Energy bounds for the spin-½ Heisenberg chain with nickel-mean bonds

An infinite chain has spins Sₙ of length ½ (ħ = 1). A bond of type A adds 0.75 Sₙ·Sₙ₊₁ to H, and one of type B adds Sₙ·Sₙ₊₁. The letters are those of the infinite word that A → ABBB, B → A generates. Bound the ground-state energy per site, e.

Bounds are rounded outwards (lower ones down, upper ones up). Gaps come from the printed bounds.

The word begins ABBBAAAABBBABBBABBBABBBA. The letter counts transform by [[1, 1], [3, 0]], with leading eigenvalue (1 + √13)/2, so A and B have frequencies (−1 + √13)/6 and (7 − √13)/6. Counting longer words in the substituted ones gives theirs likewise. Share each term equally among the windows of three spins that hold it. H is the sum of the windows' operators, so e is at least the mean of their lowest levels.

bonds | frequency | operator | lowest level
AA | (−5 + 2√13)/9 | 0.375 S₁·S₂ + 0.375 S₂·S₃ | −0.375
AB | (7 − √13)/18 | 0.375 S₁·S₂ + 0.5 S₂·S₃ | −(7 + 2√13)/32 ≈ −0.4441
BA | (7 − √13)/18 | 0.5 S₁·S₂ + 0.375 S₂·S₃ | −(7 + 2√13)/32 ≈ −0.4441
BB | (7 − √13)/9 | 0.5 S₁·S₂ + 0.5 S₂·S₃ | −0.5

So e ≥ −0.4483.

On five spins equal shares give −0.4319. Shares may depend on the word, if they still add up along the chain. These optimized and rounded ones do better:

bonds | frequency | operator | lowest level
AAAA | (−5 + 2√13)/27 | 0.15 S₁·S₂ + 0.2 S₂·S₃ + 0.25 S₃·S₄ + 0.15 S₄·S₅ | −0.3540
AAAB | (−5 + 2√13)/27 | 0.15 S₁·S₂ + 0.25 S₂·S₃ + 0.2 S₃·S₄ + 0.1 S₄·S₅ | −0.3278
AABB | (−5 + 2√13)/27 | 0.1 S₁·S₂ + 0.2 S₂·S₃ + 0.2 S₃·S₄ + 0.1 S₄·S₅ | −(2 + √13)/20 ≈ −0.2803
ABBB | (7 − √13)/18 | 0.2 S₁·S₂ + 0.5 S₂·S₃ + 0.4 S₃·S₄ + 0.2 S₄·S₅ | −0.6121
BAAA | (−5 + 2√13)/27 | 0.1 S₁·S₂ + 0.2 S₂·S₃ + 0.3 S₃·S₄ + 0.15 S₄·S₅ | −0.3528
BABB | (31 − 7√13)/54 | 0.1 S₁·S₂ + 0.2 S₂·S₃ + 0.2 S₃·S₄ + 0.1 S₄·S₅ | −(2 + √13)/20 ≈ −0.2803
BBAA | (−5 + 2√13)/27 | 0.1 S₁·S₂ + 0.2 S₂·S₃ + 0.2 S₃·S₄ + 0.1 S₄·S₅ | −(2 + √13)/20 ≈ −0.2803
BBAB | (31 − 7√13)/54 | 0.1 S₁·S₂ + 0.2 S₂·S₃ + 0.15 S₃·S₄ + 0.1 S₄·S₅ | −0.2599
BBBA | (7 − √13)/18 | 0.2 S₁·S₂ + 0.4 S₂·S₃ + 0.5 S₃·S₄ + 0.2 S₄·S₅ | −0.6121

So e ≥ −0.4192.

From above, cut the chain into blocks in symmetrized ground states, so that cut bonds average to zero. For example, open blocks have ground energies −0.563 for A, −0.750 for B, −1.212 for AAA, −1.385 for AAB, −1.448 for ABB, −1.563 for BAB and −1.616 for BBB. Optimized cuts give e ≤ −0.340 for blocks of up to 2 spins, −0.369 for 4, −0.376 for 6, −0.384 for 8, −0.385 for 10, −0.388 for 12 and −0.390 for 14. With up to six, the main blocks are ABBBA (19% of the spins), AABBB (19%) and BBBAA (13%). After 8 substitutions A and B become blocks of 1159 and 508 spins that tile the chain with the frequencies of A and B. On them, matrix-product states of bond dimension 16 have energies of at most −461.03 and −202.50, so the mean energy over the mean length gives e ≤ −0.3980.

In the optimized lower bounds below, each window may pass to the next any operator on their common spins, which can beat the shares printed above. A gap is the distance to −0.3980, as a fraction of |e| ≈ 0.3980.

spins | words | equal shares | gap | optimized | gap | time
3 | 4 | −0.4483 | 13% | −0.4483 | 13% | 0.1 s
4 | 7 | −0.481 | 21% | −0.447 | 12% | 0.3 s
5 | 9 | −0.4319 | 8.5% | −0.419 | 5.3% | 0.5 s
6 | 10 | −0.446 | 12% | −0.418 | 5.0% | 0.8 s
7 | 11 | −0.424 | 6.5% | −0.409 | 2.8% | 1 s
8 | 13 | −0.4313 | 8.4% | −0.4081 | 2.5% | 5 s

Hence −0.4081 ≤ e ≤ −0.3980. The lower bound comes from the optimized windows of eight spins in this table, by a separate certificate that is not printed.